The Hartree–Fock weight in CP⁺, from energy moments

CP⁺ has a bond of 1.55 Å, with z pointing from C to P. Ĥ is the Coulomb Hamiltonian of 8 electrons (12 more are frozen) in 8 orbitals: 5σ² 6σ² 2π⁴ of Hartree–Fock (RHF) in cc-pVTZ, and the 4 virtual combinations closest to the STO-3G space. Its rounded integrals define a finite-basis problem, not the continuum one. Energies are in mEh, with totals counted from E(RHF) = −378.033 Eh. The Fock levels are 5σ −1275 (55% on C), 6σ −857 (74% on P), 2π −709 (58% on C), 7σ −349 (74% on C), 3π −140 (58% on P) and 8σ 351 (56% on P). Percentages are uncertified weights of orbitals on atoms and, below, of vectors in excitations i → a of the RHF determinant (only the largest are listed).

ψ is the lowest of 492 ¹A₁ states (in C₂v), with energy E₀. Bound w = |⟨Φ|ψ⟩|², for the RHF determinant Φ, from its Lanczos coefficients a_k (diagonal) and b_k, which encode its energy moments, and a sharp floor under the second level. Bounds are rounded outwards. Widths are taken from the printed bounds; other table entries, intermediate steps and diagnostics use unrounded values.

As exceptions, (V/D)², the share of the variance and the share of the slack come from the printed numbers.

The second ¹A₁ level (87% 2π² → 7σ²), rounded down, is β = −53. A verified Cholesky factorization of Ĥ − β plus a rank-one term proves that only ψ lies below it (this step needs the whole matrix, and is not timed below). So w is Φ's whole weight below −53. These are the heaviest excitations in ψ, each with the norm V and mean energy D of its part of ĤΦ, and the first-order weight (V/D)² (all uncertified):
excitation | coupling V | energy D | (V/D)² | weight in ψ
6σ 2π → 7σ 3π | 198 | 844 | 0.055 | 0.061
2π² → 3π² | 254 | 931 | 0.074 | 0.049
6σ → 7σ | 0 | – | 0 | 0.043
6σ² → 7σ² | 93 | 684 | 0.018 | 0.034
2π² → 7σ² | 31 | 91 | 0.12 | 0.0064

Their V² make up 65% of the variance, b₁² = 418.37². As the mean a₁ = 0 lies above β = −53, two moments allow w = 0. Next, a₂ = 1425.71, so the Ritz values are 712.855 ∓ √(712.855² + 418.37²) = −113.70 and 1539.41. As E₀ is below the first, averaging (Ĥ − 1539.41)² in Φ gives w ≤ (418.37² + 1539.41²)/1653.11² ≈ 0.932 (Gauss). For the other side, the pivots of the Lanczos matrix minus β start from d₁ = 53, with d₂ = 1425.71 + 53 − 418.37²/53 = −1823.8. Closing the chain with a* = β + b₂²/d₂ = −53 + 876.45²/(−1823.8) = −474.2 makes β an eigenvalue, with the levels −846.2, −53 and 1850.7 (Gauss–Radau) and the lowest eigenvector (1, −2.0226, 4.7655). No spectrum with these moments has less weight below β (Chebyshev–Markov–Stieltjes), so w ≥ 1/(1 + 2.0226² + 4.7655²) ≈ 0.035.

Repeating this for 10 steps (1 ms to find a_k and b_k), the lowest levels also enclose E₀ (Lehmann, Ritz). The last column uses the uncertified w = 0.7484:
k | a_k | b_k | d_k | a* | E₀ ≥ | E₀ ≤ | w ≥ | w ≤ | width/(1 − w)
1 | 0 | 418 | 53 | 3249 | none | 0 | 0 | 1 | 4.0
2 | 1426 | 876 | −1824 | −474 | −846.2 | −113.6 | 0.035 | 0.932 | 3.6
3 | 2457 | 1364 | 2931 | 582 | −305.1 | −138.0 | 0.215 | 0.892 | 2.7
4 | 2924 | 1597 | 2343 | 1036 | −210.2 | −147.2 | 0.426 | 0.868 | 1.8
5 | 2674 | 1496 | 1638 | 1314 | −185.9 | −153.3 | 0.546 | 0.844 | 1.2
6 | 2460 | 1323 | 1146 | 1475 | −178.6 | −159.3 | 0.598 | 0.808 | 0.83
7 | 3218 | 1472 | 1743 | 1191 | −173.6 | −163.0 | 0.641 | 0.778 | 0.54
8 | 3238 | 1291 | 2048 | 761 | −169.3 | −164.5 | 0.691 | 0.762 | 0.28
9 | 2463 | 1158 | 1702 | 735 | −167.1 | −165.1 | 0.722 | 0.756 | 0.14
10 | 2134 | 1191 | 1399 | 960 | −166.32 | −165.42 | 0.735 | 0.753 | 0.072

At k = 3, 79% of the slack is in the lower bound, whose spectrum puts 0.71 at −53. The true second level has no weight, and the heaviest excited levels have 0.12 at 37 (42% 6σ → 7σ), 0.014 at 164 (35% 6σ 2π → 7σ 3π) and 0.022 at 777 (48% 6σ² → 3π²), uncertified. Lowering β to −109 or −143 would leave w ≥ 0.017 or 0. Knowing E₀ = −165.67 would give Gordon's w ≤ 1/(1 + (165.67/418.37)²) ≈ 0.865, and then [0.471, 0.823] at k = 2, [0.632, 0.795] at k = 3 and [0.680, 0.770] at k = 4.

Varying C–P, with new orbitals each time:
C–P | b₁ | a₂ | b₂ | β | w ≥ (Cantelli) | w at k = 2 | w later | heaviest excitation
1.30 Å | 389 | 1618 | 910 | 31 | 0.006 | [0.219, 0.951] | [0.7569, 0.7597] at k = 12 | 7.8% 6σ → 7σ
1.55 Å | 418 | 1426 | 876 | −53 | none | [0.035, 0.932] | [0.7455, 0.7497] at k = 12 | 6.1% 6σ 2π → 7σ 3π
1.80 Å | 430 | 1235 | 818 | −157 | none | [0, 0.911] | [0.7252, 0.7302] at k = 18 | 8.9% 2π² → 3π²
2.10 Å | 418 | 1035 | 728 | −215 | none | [0, 0.889] | [0, 0.339] at k = 20 | 84% 2π² → 7σ²
2.50 Å | 407 | 876 | 657 | −240 | none | [0, 0.867] | [0, 0.370] at k = 20 | 74% 2π² → 7σ²

So w falls at each step up to 2.10 Å.